A wire network of nine cells at flux 1/6 per square

1 2 3 ·
4 5 6 7
8 9 6 ·

Equal digits mark the unit squares of one cell, and thin wires follow the cells' outlines. With f = 1/6 flux quanta per square, bound the lowest eigenvalue λ of (−i d/ds − a)², where a is the vector potential along a wire and junctions are Kirchhoff. In a superconductor, λ sets the Little–Parks shift of Tc.

Bounds are rounded outwards (lower ones down, upper ones up). Percentages come from the printed bounds.

From the picture's lower left corner, the junctions are at A(1, 3), B(2, 3), C(0, 2), D(1, 2), E(2, 2), F(3, 2), G(0, 1), H(1, 1), I(2, 1), J(3, 1), K(1, 0), L(2, 0). A ring of length P whose flux is δ from an integer costs at least (2πδ/P)². Share out each wire's kinetic energy among rings:

cells enclosed | wires | P | flux | level | share | share×level ≥
7 | FJ FJ′ | 4 | 1/6 | π²/144 | 2/3 | 0.0456
1, 2 | AB AC BE CD DE | 6 | 1/3 | π²/81 | 1/6 | 0.0203
2, 3 | AB AD BF DE EF | 6 | 1/3 | π²/81 | 1/6 | 0.0203
3, 6 | BE BF EI FJ IL JL | 8 | 1/2 | π²/64 | 1/6 | 0.0257
6, 7 | EF EI FJ′ IL JL | 8 | 1/2 | π²/64 | 1/3 | 0.0514
6, 9 | EF EI FJ HI HK JL KL | 8 | 1/2 | π²/64 | 1/6 | 0.0257
8, 9 | GH GK HI IL KL | 6 | 1/3 | π²/81 | 1/6 | 0.0203
1, 2, 3 | AB AC BF CD DE EF | 8 | 1/2 | π²/64 | 1/3 | 0.0514
1, 2, 4 | AB AC BE CG DE DH GH | 8 | 1/2 | π²/64 | 1/6 | 0.0257
1, 4, 8 | AC AD CG DH GK HK | 8 | 1/2 | π²/64 | 1/3 | 0.0514
2, 4, 5 | AB AD BE CD CG EI GH HI | 8 | 1/2 | π²/64 | 1/6 | 0.0257
4, 5, 9 | CD CG DE EI GH HK IL KL | 8 | 1/2 | π²/64 | 1/6 | 0.0257
4, 8, 9 | CD CG DH GK HI IL KL | 8 | 1/2 | π²/64 | 1/6 | 0.0257

No wire's shares may exceed 1 in all, and each wire collects share×level from every ring through it. The phase θ is for later.

wire | cells beside it | ℓ | θ = 2πf∫x dy | share used | cost per probability
AB | 2 | 1 | 0 | 1 | 0.0203 + 0.0203 + 0.0514 + 0.0257 + 0.0257 = 0.1434
AC | 1 | 2 | 0 | 1 | 0.0203 + 0.0514 + 0.0257 + 0.0514 = 0.1488
AD | 1, 2 | 1 | −π/3 | 2/3 | 0.0203 + 0.0514 + 0.0257 = 0.0974
BE | 2, 3 | 1 | −2π/3 | 2/3 | 0.0203 + 0.0257 + 0.0257 + 0.0257 = 0.0974
BF | 3 | 2 | −π | 2/3 | 0.0203 + 0.0257 + 0.0514 = 0.0974
CD | 1, 4 | 1 | 0 | 1 | 0.0203 + 0.0514 + 0.0257 + 0.0257 + 0.0257 = 0.1488
CG | 4 | 1 | 0 | 1 | 0.0257 + 0.0514 + 0.0257 + 0.0257 + 0.0257 = 0.1542
DE | 2, 5 | 1 | 0 | 1 | 0.0203 + 0.0203 + 0.0514 + 0.0257 + 0.0257 = 0.1434
DH | 4, 5 | 1 | −π/3 | 2/3 | 0.0257 + 0.0514 + 0.0257 = 0.1028
EF | 3, 6 | 1 | 0 | 1 | 0.0203 + 0.0514 + 0.0257 + 0.0514 = 0.1488
EI | 5, 6 | 1 | −2π/3 | 1 | 0.0257 + 0.0514 + 0.0257 + 0.0257 + 0.0257 = 0.1542
FJ | 6, 7 | 1 | −π | 1 | 0.0456 + 0.0257 + 0.0257 = 0.0970
FJ′ | 7 | 3 | −4π/3 | 1 | 0.0456 + 0.0514 = 0.0970
GH | 4, 8 | 1 | 0 | 2/3 | 0.0203 + 0.0257 + 0.0257 + 0.0257 = 0.0974
GK | 8 | 2 | 0 | 2/3 | 0.0203 + 0.0514 + 0.0257 = 0.0974
HI | 5, 9 | 1 | 0 | 2/3 | 0.0257 + 0.0203 + 0.0257 + 0.0257 = 0.0974
HK | 8, 9 | 1 | −π/3 | 2/3 | 0.0257 + 0.0514 + 0.0257 = 0.1028
IL | 6, 9 | 1 | −2π/3 | 1 | 0.0257 + 0.0514 + 0.0203 + 0.0257 + 0.0257 = 0.1488
JL | 6 | 2 | −π | 2/3 | 0.0257 + 0.0514 + 0.0257 = 0.1028
KL | 9 | 1 | 0 | 2/3 | 0.0257 + 0.0203 + 0.0257 + 0.0257 = 0.0974

The cheapest wire bounds the whole, so λ ≥ 0.0970, set by FJ and FJ′. From above, London's trial state has constant modulus. If its phase winds (0, 0, 0, 0, 0, 1, 0, 0, 0) times around the cells, its loop currents 2πj obey Kirchhoff's equations, with lengths as resistances and winding − flux as the source:

4j₁ − j₂ − j₄ = −1/6
−j₁ + 4j₂ − j₃ − j₅ = −1/6
−j₂ + 4j₃ − j₆ = −1/6
−j₁ + 4j₄ − j₅ − j₈ = −1/6
−j₂ − j₄ + 4j₅ − j₆ − j₉ = −1/6
−j₃ − j₅ + 6j₆ − j₇ − j₉ = 1 − 1/3
−j₆ + 4j₇ = −1/6
−j₄ + 4j₈ − j₉ = −1/6
−j₅ − j₆ − j₈ + 4j₉ = −1/6

Thus j ≈ (−0.0945, −0.1009, −0.0489, −0.1103, −0.0937, 0.0720, −0.0237, −0.0864, −0.0687), and Σj×(right side) ≈ 0.1525. Times 4π², over the total length 26, this gives λ ≤ 0.2316. The windings (0, 0, 0, 0, 1, 0, 0, 0, 0) give the next-lowest value, 0.3244.

Solving on each wire gives an exact count. The levels below k² number Σ⌊kℓ/π⌋ plus the negative pivots of the Hermitian matrix with diagonal Σ cot kℓ and off-diagonals −Σexp(iθ)/sin kℓ.

Here every kℓ is below π, so only the pivots count.

k | pivots, A to L | count
0.4306 | 5.21, 4.11, 4.79, 5.61, 5.93, 3.68, 3.52, 5.32, 4.12, 0.479, 2.78, 0.0089 | 0
0.4307 | 5.21, 4.11, 4.79, 5.60, 5.92, 3.68, 3.52, 5.32, 4.12, 0.477, 2.77, −0.00013 | 1

The count gives 0.185416 ≤ λ ≤ 0.185503. The rings reach 52% of that upper bound, and London's exceeds it by 25%.

The three methods at this and other fields:

flux f | rings' bound, best shares | λ | London's bound | windings
1/16 | 0.0276 | 0.0471 to 0.0472 | 0.0482 | (0, 0, 0, 0, 0, 0, 0, 0, 0)
1/8 | 0.0752 | 0.150 to 0.151 | 0.192 | (0, 0, 0, 0, 0, 1, 0, 0, 0)
1/6 | 0.100 | 0.185416 to 0.185503 | 0.232 | (0, 0, 0, 0, 0, 1, 0, 0, 0)
3/16 | 0.0966 | 0.207 to 0.208 | 0.268 | (0, 0, 0, 0, 0, 1, 0, 0, 0)
1/4 | 0.123 | 0.250 to 0.251 | 0.382 | (0, 0, 0, 1, 0, 1, 0, 0, 0)
3/8 | 0.130 | 0.338 to 0.339 | 0.501 | (0, 1, 0, 1, 0, 1, 0, 0, 0)
1/2 | 0.154 | 0.379 to 0.380 | 0.529 | (0, 1, 0, 1, 0, 1, 1, 0, 1)